Conserved strings in five Pauli strings on four qubits

Each site has a spin ½ with Pauli matrices X, Y, Z, and a string is a product of these. Find the lowest eigenvalue E₀, and the next, of
  (a) H = 3Y₃ − 2Z₄ + 2Z₁Z₃ − 3Z₁Z₄ + 3X₂Z₄
  (b) H = −Y₃ − Z₄ − 2Z₁Z₃ − Z₁Z₄ − X₂Z₄
  (c) H = Y₃ − 2Z₄ + Z₁Z₃ + Z₁Z₄ − 2X₂Z₄

Lower bounds are rounded down.

(a) A sum Σ aP of mutually anticommuting strings squares to Σ a², so it is at least −√(Σ a²). Splitting the terms into such groups,
  2Z₁Z₃ + 3Y₃ ≥ −√(4 + 9) = −√13
  −2Z₄ − 3Z₁Z₄ + 3X₂Z₄ ≥ −8 (term by term)
and E₀ ≥ −8 − √13 ≥ −11.6056.

The independent strings q₁ = Z₄, q₂ = Z₁Z₄ and q₃ = X₂Z₄ commute with each other and with every term, so each can be set to ±1. Since Z₄ = q₁, Z₁Z₄ = q₂, X₂Z₄ = q₃,
  H = −2q₁ − 3q₂ + 3q₃ + 3Y₃ + 2Z₁Z₃.
Here Y₃ and Z₁Z₃ anticommute. In a sector their sum is traceless, and gives a square root with either sign.

Each row is a sector. Its lowest level is the constant, if any, minus the length of each vector of coefficients.
q₁ q₂ q₃ | constant | coefficients of Y₃, Z₁Z₃ | lowest level
+ + + | −2 | (3, 2) | −2 − √13 ≈ −5.606
+ + − | −8 | (3, 2) | −8 − √13 ≈ −11.606
+ − + | 4 | (3, 2) | 4 − √13 ≈ 0.394
+ − − | −2 | (3, 2) | −2 − √13 ≈ −5.606
− + + | 2 | (3, 2) | 2 − √13 ≈ −1.606
− + − | −4 | (3, 2) | −4 − √13 ≈ −7.606
− − + | 8 | (3, 2) | 8 − √13 ≈ 4.394
− − − | 2 | (3, 2) | 2 − √13 ≈ −1.606

Each choice of the q's and of the roots' signs holds one state. So E₀ = −8 − √13 ≈ −11.6056, with one state. The next level is −4 − √13, and the gap is 4. The first bound was already exact.

(b) Grouping the terms,
  −2Z₁Z₃ − Y₃ ≥ −√(4 + 1) = −√5
  −Z₄ − Z₁Z₄ − X₂Z₄ ≥ −3 (term by term)
and E₀ ≥ −3 − √5 ≥ −5.2361.

As before,
  H = −q₁ − q₂ − q₃ − Y₃ − 2Z₁Z₃.

q₁ q₂ q₃ | constant | coefficients of Y₃, Z₁Z₃ | lowest level
+ + + | −3 | (−1, −2) | −3 − √5 ≈ −5.236
+ + − | −1 | (−1, −2) | −1 − √5 ≈ −3.236
+ − + | −1 | (−1, −2) | −1 − √5 ≈ −3.236
+ − − | 1 | (−1, −2) | 1 − √5 ≈ −1.236
− + + | −1 | (−1, −2) | −1 − √5 ≈ −3.236
− + − | 1 | (−1, −2) | 1 − √5 ≈ −1.236
− − + | 1 | (−1, −2) | 1 − √5 ≈ −1.236
− − − | 3 | (−1, −2) | 3 − √5 ≈ 0.764

Each choice of the q's and of the roots' signs holds one state. So E₀ = −3 − √5 ≈ −5.2361, with one state. The next level is −1 − √5, and the gap is 2. The first bound was already exact.

(c) Grouping the terms,
  Z₁Z₃ + Y₃ ≥ −√(1 + 1) = −√2
  −2Z₄ + Z₁Z₄ − 2X₂Z₄ ≥ −5 (term by term)
and E₀ ≥ −5 − √2 ≥ −6.4143.

As before,
  H = −2q₁ + q₂ − 2q₃ + Y₃ + Z₁Z₃.

q₁ q₂ q₃ | constant | coefficients of Y₃, Z₁Z₃ | lowest level
+ + + | −3 | (1, 1) | −3 − √2 ≈ −4.414
+ + − | 1 | (1, 1) | 1 − √2 ≈ −0.414
+ − + | −5 | (1, 1) | −5 − √2 ≈ −6.414
+ − − | −1 | (1, 1) | −1 − √2 ≈ −2.414
− + + | 1 | (1, 1) | 1 − √2 ≈ −0.414
− + − | 5 | (1, 1) | 5 − √2 ≈ 3.586
− − + | −1 | (1, 1) | −1 − √2 ≈ −2.414
− − − | 3 | (1, 1) | 3 − √2 ≈ 1.586

Each choice of the q's and of the roots' signs holds one state. So E₀ = −5 − √2 ≈ −6.4142, with one state. The next level is −3 − √2, and the gap is 2. The first bound was already exact.